A Delsarte–Yudin test of the 2-element subsets of 11 objects with all antipodes as a ground state of 1/r³ on S⁹

N = 110 classical particles lie on the unit sphere in ℝ¹⁰, and r is the chord between two. The energy E sums 1/r³ over all 5995 pairs, and E₀ is its minimum. The candidate is the vectors in ℝ¹¹ with 2 entries 9 and 9 entries −2, normalized, in the hyperplane of zero sum, together with their negatives.

Bounds are rounded outwards (lower ones down, upper ones up). Unlike other decimals, differences from a bound (also as percentages) use its printed value.

Each has squared length 198. Moving j of the positive entries, in C(2, j) C(9, j) ways, lowers the dot product by 121j, so the inner product of the unit vectors is 1 − (11/18)j. The negatives repeat each count with the opposite sign.

With t = x·y = 1 − r²/2, a pair has f(t) = 1/(2 − 2t)^(3/2). The zonal polynomials of S⁹ are P₁ = t, P₂ = (10t² − 1)/9, P₃ = (4t³ − t)/3, P₄ = (56t⁴ − 24t² + 1)/33, P₅ = (224t⁵ − 140t³ + 15t)/99, … Decimals are calculated from unrounded values, and then rounded.
t | partners n | f | P₂ | P₃ | P₄ | P₅
−1 | 1 | 0.125 | 1 | −1 | 1 | −1
−7/18 | 18 | 0.216 | 83/1458 | 112/2187 | −1609/39366 | 2191/531441
−2/9 | 36 | 0.261655 | −41/729 | 130/2187 | −29/19683 | −10298/531441
2/9 | 36 | 0.515432 | −41/729 | −130/2187 | −29/19683 | 10298/531441
7/18 | 18 | 0.740073 | 83/1458 | −112/2187 | −1609/39366 | −2191/531441
So E/N = ½ Σ n f = 22.6547. The candidate's structure factors S_k = 1 + Σ n P_k are S₁ = 0, S₂ = 0, S₃ = 0, S₄ = 308/729, S₅ = 0, so it's a 3-design. Any configuration's S_k are sums of squares, and for h = Σ c_k P_k,
2E/N = 110c₀ − h(1) + Σ n (f − h) + Σ_(k≥1) c_k S_k.
A bound needs h ≤ f and c₁, c₂, … ≥ 0.

In an ideal 4-design, the 109 partners would have Σt = −1, Σt² = 10, Σt³ = −1, Σt⁴ = 7/4. Radau quadrature puts them at −1 and the roots of 12t² − 1, that is at −1, −0.2887, 0.2887, with weights 1, 54, 54. Let h touch f nearby. The divided differences of f at −1, −2/7, −2/7, 2/7, 2/7 are
order 0: 0.125, 0.242515, 0.242515, 0.585662, 0.585662
order 1: 0.164521, 0.282934, 0.600508, 1.22989
order 2: 0.165778, 0.555754, 1.10142
order 3: 0.303314, 0.954915
order 4: 0.506801
Newton's products expand as
t + 1 = 1 + P₁
(t + 1)(t + 2/7) = 27/70 + (9/7) P₁ + (9/10) P₂
(t + 1)(t + 2/7)² = 117/490 + (177/196) P₁ + (99/70) P₂ + (3/4) P₃
(t + 1)(t + 2/7)²(t − 2/7) = 303/13720 + (297/1372) P₁ + (279/490) P₂ + (27/28) P₃ + (33/56) P₄
So h = 0.43708 + 0.761284 P₁ + 0.86674 P₂ + 0.716186 P₃ + 0.29865 P₄. The slack f − h = (t + 1)(t + 2/7)²(t − 2/7)² f⁽⁵⁾(ξ)/120 is nonnegative, like every derivative of f. Hence E₀/N ≥ (110c₀ − h(1))/2 ≈ (110 × 0.43708 − 3.07994)/2, and
22.499 ≤ E₀/N ≤ 22.655.

These bounds differ by 0.156, which is 6.0% of the 2.58 saved over random positions. Of the slack, 6.7% comes from t = −7/18, 4.2% from t = −2/9, 10.9% from t = 2/9, 37.6% from t = 7/18 and 40.6% from S₄. The candidate is not a ground state: numerical descent reaches a verified E/N ≤ 22.566, which is below the candidate's E/N by 0.0887, or 57% of the gap. So 22.499 ≤ E₀/N ≤ 22.566.

Lower degrees give 19.0 (degree 1, contacts at −0.009), 20.6 (degree 2, contacts at −1, 0.083) and 22.32 (degree 3, contacts at −0.35, 0.259).